Critical couplings of the well 1/(r(1 + r)³) in two dimensions, from Birman–Schwinger traces

In the continuum in two dimensions, H = −∇² − g v(r) (ħ = 1, mass ½), with v(r) = 1/(r(1 + r)³). Bound states with |m| = 1 appear at couplings g₁ < g₂ < …. Bound the first two from the sums Tₙ = Σⱼ gⱼ⁻ⁿ, then repeat for |m| = 2 and for |m| = 3.

Bounds are rounded outwards (lower ones down, upper ones up). Percentages come from the printed numbers.

At zero energy the radial function is r f, with f″ + 3f′/r = −g v f and f(0) = 1. It decays when the Jost function D(g) = f(∞) vanishes. Expanding f = Σ(−g)ⁿfₙ gives f₀ = 1 and fₙ₊₁(r) = ∫₀^r s v(s) [1 − (s/r)²] fₙ(s) ds/2, and these nested integrals were enclosed with piecewise Taylor polynomials in 1.0 s. With D = Σ(−g)ⁿdₙ:

d₁ = ∫ r v dr/2 = 1/4 = 0.25
d₂ ≈ 0.02536722, d₃ ≈ 0.001439485, d₄ ≈ 0.00005266622, d₅ ≈ 1.350329×10⁻⁶, d₆ ≈ 2.565000×10⁻⁸

Decimals are shown rounded, and later steps use unrounded values. D is the determinant Π(1 − g/gⱼ) of a positive kernel, so T₁ = d₁, T₂ = d₁T₁ − 2d₂, and so on by Newton's identities:

T₂ ≈ 0.06250000 − 0.05073443 ≈ 0.01176557
T₃ ≈ 0.0029413916 − 0.0063418042 + 0.0043184546 ≈ 0.0009180420
T₄ ≈ 0.000229510502 − 0.000298459674 + 0.000359871217 − 0.000210664874 ≈ 0.00008025717
T₅ ≈ 7.297566×10⁻⁶, T₆ ≈ 6.740324×10⁻⁷

Positivity means Tₙ^(−1/n) < g₁ < Tₙ₋₁/Tₙ. By Bonferroni's inequalities, the first zero of D cut off at order n is a lower bound for odd n and an upper one for even n. A validated node count gives 10.6970 < g₁ < 10.6971, and brackets give each printed bound's relative error, from the middle of that interval.

n | Tₙ^(−1/n) | Tₙ₋₁/Tₙ | zero at order n
1 | 4.0 (63%) | none | 4.0 (63%)
2 | 9.2 (14%) | 21.3 (99%) | none
3 | 10.28 (3.9%) | 12.9 (21%) | 6.9 (35%)
4 | 10.56 (1.3%) | 11.44 (6.9%) | none
5 | 10.650 (0.44%) | 11.00 (2.8%) | 9.6 (10%)
6 | 10.679 (0.17%) | 10.83 (1.2%) | 11.38 (6.4%)

Four traces also define a 2×2 Ritz problem, (T₁ − gT₂)(T₃ − gT₄) = (T₂ − gT₃)², or g² − 91.28819g + 897.6248 = 0. Its roots G₁ ≈ 11.20925 and G₂ ≈ 80.079 give g₁ ≤ 11.21, 1.4 times closer than T₃/T₄, and g₂ ≤ 80.1. Taking G₂⁻⁴ ≈ 2.43×10⁻⁸ out of T₄ raises that trace's bound from 10.56523 to g₁ ≥ 10.56603, which removes 0.61% of its error. Taking G₁⁻³ ≈ 0.00071002 out of T₃ gives g₂ ≥ 16.8, which is 28% below the node count's g₂ ≈ 23.233.

For |m| = 2, the kernel is [1 − (s/r)⁴]/4:
d₁ = ∫ r v dr/4 = 1/8 = 0.125
d₂ ≈ 0.007044417, d₃ ≈ 0.0002404833, d₄ ≈ 5.633547×10⁻⁶
T₂ ≈ 0.015625000 − 0.014088835 ≈ 0.001536165
T₃ ≈ 0.000192020663 − 0.000880552168 + 0.000721449874 ≈ 0.00003291837
T₄ ≈ 4.1147961×10⁻⁶ − 0.0000108213895 + 0.0000300604114 − 0.0000225341861 ≈ 8.196319×10⁻⁷
Then g² − 295.6951g + 10001.61 = 0, so 33.2 ≤ g₁ ≤ 39.0 and, from T₄, 40.1 ≤ g₂ ≤ 257.

For |m| = 3, the kernel is [1 − (s/r)⁶]/6:
d₁ = ∫ r v dr/6 = 1/12 ≈ 0.08333333
d₂ ≈ 0.003242529, d₃ ≈ 0.00007880007, d₄ ≈ 1.349648×10⁻⁶
T₂ ≈ 0.0069444444 − 0.0064850587 ≈ 0.0004593857
T₃ ≈ 0.000038282143 − 0.000270210781 + 0.000236400202 ≈ 4.471564×10⁻⁶
T₄ ≈ 3.7263035×10⁻⁷ − 1.48957166×10⁻⁶ + 6.56667228×10⁻⁶ − 5.39859269×10⁻⁶ ≈ 5.113828×10⁻⁸
Then g² − 631.1566g + 46205.53 = 0, so 66.5 ≤ g₁ ≤ 84.6 and, from T₄, 75 ≤ g₂ ≤ 547.

In these two cases node counts give g₁ ≈ 34.858 and 72.511, and g₂ ≈ 55.191 and 100.64, so g₂/g₁ goes from 2.17 to 1.58 and 1.39. Bargmann's 1/T₁ now falls short of g₁ by 77% and 83%, and T₂^(−1/2) by 27% and 36%. These intervals don't order the second |m| = 1 level and the first |m| = 3 level, which the node count puts at g ≈ 23.233 and 72.511.